The best shape of cluster for the Emery model on the Cu₂O₃ ladder

Spin-½ holes move on an infinite one-dimensional lattice with sites A, B, C, D and E in each cell. A and B are copper, and the rest oxygen. Each cell's bonds, with the far end's cell offset in brackets, are of three types:
  α (Cu–O): A–C, B–D, C–A(1), D–B(1), with t = 1, V = 1
  β (Cu–O): A–E, B–E, with t = 1, V = 1
  γ (O–O): C–E, D–E, C–E(1), D–E(1), with t = 0.5, V = 0
Coordination numbers are 3 for A and B, 4 for C and D, and 6 for E.

  H = Σ_bonds [−t T_ij + V n_i n_j] + Σ_sites [U d_i + ε n_i],

with T_ij = Σ_σ (c†_iσ c_jσ + h.c.), n_i = n_i↑ + n_i↓ and d_i = n_i↑ n_i↓. Here U = 6, ε = 0 on A and B; U = 0, ε = 2 on C, D and E. There are n = 3/10 holes per site, or 3/2 per cell, and e is the ground-state energy per site.

Which of these clusters of seven sites gives the highest lower bound on e? Sites are named by position, so B1 is site B of cell 1.
  (a) A0 C0 C1 E1 B2 C2 E2
  (b) C0 A1 D1 E1 A2 D2 E2
  (c) C0 D0 A1 C1 E1 C2 E2
  (d) C0 E0 A1 B1 D1 E1 E2
  (e) A0 C0 A1 C1 A2 C2 E2
  (f) C0 D0 A1 B1 C1 E1 E2
  (g) C0 A1 C1 E1 A2 C2 E2
  (h) A0 B0 C0 D0 E0 A1 E1
  (i) C0 D0 A1 B1 C1 D1 E1

Bounds are rounded outwards (lower ones down, upper ones up). Gaps come from the printed numbers.

Averaging a ground state over the lattice's symmetries keeps its energy and gives equivalent terms equal means. The equivalent sites are A ~ B and C ~ D. So if a cluster operator h has the same total coefficient, for each type of term, as one cell of H − μ Σ n_i, then 5e − 1.5μ = ⟨h⟩, which is at least the lowest level λ of h over all sectors of particle number and Sᶻ. Each bound has its own best μ, and a cluster's means refer to a mixture of the lowest states of h with the right density. A cell has four α bonds, two β bonds and four γ bonds, so with the sites numbered as listed, equal weights are:
cluster | bonds | shape | weight of a bond (α, β, γ) | of a site (A, C, E)
(a) | α 12, β 57, γ 24 34 37 67 | tree | 4, 2, 1 | 1, 2/3, 1/2
(b) | α 12, β 24 57, γ 14 34 37 67 | triangle, four dangling sites | 4, 1, 1 | 1, 2/3, 1/2
(c) | α 13 34, β 35, γ 15 25 45 47 67 | two triangles, three dangling sites | 2, 2, 4/5 | 2, 1/2, 1/2
(d) | α 13 45, β 36 46, γ 12 16 56 57 | two triangles, two dangling sites | 2, 1, 1 | 1, 1, 1/3
(e) | α 12 23 34 45 56, β 57, γ 47 67 | two triangles, three dangling sites | 4/5, 2, 2 | 2/3, 2/3, 1
(f) | α 13 24 35, β 36 46, γ 16 26 56 57 | three triangles, one dangling site | 4/3, 1, 1 | 1, 2/3, 1/2
(g) | α 12 23 35 56, β 24 57, γ 14 34 37 67 | four triangles | 1, 1, 1 | 1, 2/3, 1/2
(h) | α 13 24 36, β 15 25 67, γ 35 37 45 47 | three triangles, 4-ring | 4/3, 2/3, 1 | 2/3, 1, 1/2
(i) | α 13 24 35 46, β 37 47, γ 17 27 57 67 | four triangles | 1, 1, 1 | 1, 1/2, 1

Upper bounds come from trial states. Uncorrelated sites, filled at random so as to minimize just the on-site terms, have energy 0. A Hartree–Fock state in a doubled cell (local spins up to 0.27, a net spin of 0.05 per site, densities that differ by up to 0.29 on equivalent sites) gives e ≤ −0.3873. Matrix-product states of bond dimension 16, 40 and 100 give e ≤ −0.4185, −0.4250 and −0.4266. A gap is the distance from a lower bound to −0.4266, relative to the energy 0.4266 gained over the uncorrelated sites.

Each bound is at its best μ. N lists the particle numbers in one optimal mixture, with uncertified probabilities.
cluster | equal weights | optimized weights | gap | N | seconds
(a) | −0.9595 | −0.6323 | 48% | 1 (0.05), 2 (0.95) | 1
(b) | −0.8786 | −0.6210 | 46% | 1 (0.058), 2 (0.941), others (0.001) | 1
(c) | −0.7468 | −0.5652 | 32% | 1 (0.36), 2 (0.62), 3 (0.02) | 1
(d) | −0.7001 | −0.5793 | 36% | 1 (0.01), 2 (0.99) | 0.7
(e) | −0.6359 | −0.5660 | 33% | 2 (0.90), 3 (0.10) | 1
(f) | −0.6704 | −0.5627 | 32% | 1 (0.075), 2 (0.922), others (0.003) | 2
(g) | −0.6001 | −0.5590 | 31% | 1 (0.01), 2 (0.99) | 1
(h) | −0.5633 | −0.5363 | 26% | 2 (0.87), 3 (0.13) | 2
(i) | −0.5690 | −0.5690 | 33% | 1 (0.10), 2 (0.90) | 0.6

Cluster (h) is best either way. Reweighting helps (a) most, by 0.3272.

The weights of (a), at μ = −2.02, round to
  h = −4 T_12 − 2 T_57 − 0.44 T_24 − 0.56 T_34 − 0.78 T_37 − 0.22 T_67 + 2.24 d_1 + 9.76 d_5 + 4 n_1 n_2 + 2 n_5 n_7 + 6.45 n_2 + 1.4 n_3 + 0.19 n_6 + 0.8 n_4 + 3.22 n_7 + 2.66 n_1 + 1.38 n_5.
With 0, 1, 2, … holes the lowest levels are about 0.00, −0.133, −0.131, 0.02, 0.24, 0.63, 1.30, 2.71, 4.61, 7.47, 10.89, 19.05, 34.67, 50.44, 68.20. The proved minimum gives e ≥ [−0.1329 − 2.02 × 1.5]/5 ≥ −0.6326. A separate certificate, not shown, has less rounded coefficients, and its own minimum over all particle numbers gives −0.6323.

The weights of (g), at μ = −1.46, round to
  h = −0.22(T_12 + T_56)/2 − 3.78(T_23 + T_35)/2 − 2(T_24 + T_57)/2 − 0.05(T_14 + T_67)/2 − 1.95(T_34 + T_37)/2 + 12(d_2 + d_5)/2 + 1.06(n_1 n_2 + n_5 n_6)/2 + 2.94(n_2 n_3 + n_3 n_5)/2 + 2(n_2 n_4 + n_5 n_7)/2 + 0.11(n_1 + n_6)/2 + 6.81 n_3 + 3.46(n_4 + n_7)/2 + 2.92(n_2 + n_5)/2.
The levels are about 0.00, −0.606, −0.605, −0.38, −0.18, 0.10, 0.57, 2.10, 3.75, 8.28, 13.37, 21.48, 32.21, 46.82, 62.60. The proved minimum gives e ≥ [−0.6059 − 1.46 × 1.5]/5 ≥ −0.5592. A separate certificate with less rounded coefficients gives −0.5590.

For (h), at μ = −0.36, h is the sum over rows of the coefficient times the average of the operators.
operators | equal share | mean at equal shares (uncertified) | optimized coefficient, rounded
T_ij on α bonds, total −4:
  T_13 | 1/3 | 0.66 | −1.85
  T_24 | 1/3 | 0.51 | −0.17
  T_36 | 1/3 | 0.67 | −1.98
T_ij on β bonds, total −2:
  T_15 | 1/3 | 0.60 | −0.64
  T_25 | 1/3 | 0.65 | −0.97
  T_67 | 1/3 | 0.49 | −0.39
T_ij on γ bonds, total −2:
  T_35 | 1/4 | 0.52 | −0.91
  T_37 | 1/4 | 0.43 | −0.31
  T_45 | 1/4 | 0.40 | −0.21
  T_47 | 1/4 | 0.24 | −0.57
d_i on A and B, total 12:
  d_1 | 1/3 | 0.01 | 5.22
  d_2 | 1/3 | 0.002 | 1.95
  d_6 | 1/3 | 0.01 | 4.83
n_i n_j on α bonds, total 4:
  n_1 n_3 | 1/3 | 0.04 | 1.82
  n_2 n_4 | 1/3 | 0.01 | 0.38
  n_3 n_6 | 1/3 | 0.04 | 1.8
n_i n_j on β bonds, total 2:
  n_1 n_5 | 1/3 | 0.05 | 1.12
  n_2 n_5 | 1/3 | 0.04 | 0.23
  n_6 n_7 | 1/3 | 0.02 | 0.65
n_i on C and D, total 4.72:
  n_3 | 1/2 | 0.30 | 4.51
  n_4 | 1/2 | 0.15 | 0.21
n_i on E, total 2.36:
  n_5 | 1/2 | 0.28 | 1.96
  n_7 | 1/2 | 0.16 | 0.4
n_i on A and B, total 0.72:
  n_1 | 1/3 | 0.39 | 0.36
  n_2 | 1/3 | 0.45 | −0.02
  n_6 | 1/3 | 0.41 | 0.38
The levels are about 0.00, −1.35, −2.142, −2.141, −2.03, −1.57, −0.59, 0.99, 3.01, 6.64, 11.07, 16.64, 24.53, 37.53, 51.60. The proved minimum gives e ≥ [−2.1416 − 0.36 × 1.5]/5 ≥ −0.5364. A separate certificate with less rounded coefficients gives −0.5363. Equal weights let ⟨T_35⟩ exceed ⟨T_47⟩ by 0.28, and the optimum brings both to about 0.43.

The gap 0.1097 of (h) splits among the terms of H by the difference of their uncertified means:
term | coefficient per site | mean in the bound | in the best trial state | part of the gap
T_ij on α bonds | −0.8 | 0.5915 | 0.4237 | 0.1342
T_ij on β bonds | −0.4 | 0.5532 | 0.6298 | −0.0306
T_ij on γ bonds | −0.4 | 0.4288 | 0.3105 | 0.0473
d_i on A and B | 2.4 | 0.0056 | 0.0043 | −0.0031
n_i n_j on α bonds | 0.8 | 0.0284 | 0.0302 | 0.0014
n_i n_j on β bonds | 0.4 | 0.0352 | 0.0495 | 0.0057
n_i on C and D | 0.8 | 0.2357 | 0.1591 | −0.0613
n_i on E | 0.4 | 0.2273 | 0.2672 | 0.0160
These approximate parts add up to 0.1096.

Two shapes can share H, each adding its own λ. Pairing (h) with (e) gives −0.5339 and with (g) −0.5342, and pairing it with (a), (b), (c), (d), (f) or (i) gains nothing at this precision.

Result: −0.5339 ≤ e ≤ −0.4266, a gap of 25%. The lower bound comes from pairing (h) with (e), by a separate certificate that is not shown. The best mean-field energy found, −0.3873, is too high by 0.0393 to 0.1466.

With U and V tripled, the optimized bounds become (a) −0.6310, (b) −0.6137, (c) −0.5358, (d) −0.5461, (e) −0.5148, (f) −0.5194, (g) −0.4954, (h) −0.4732 and (i) −0.5233, so the lead is unchanged.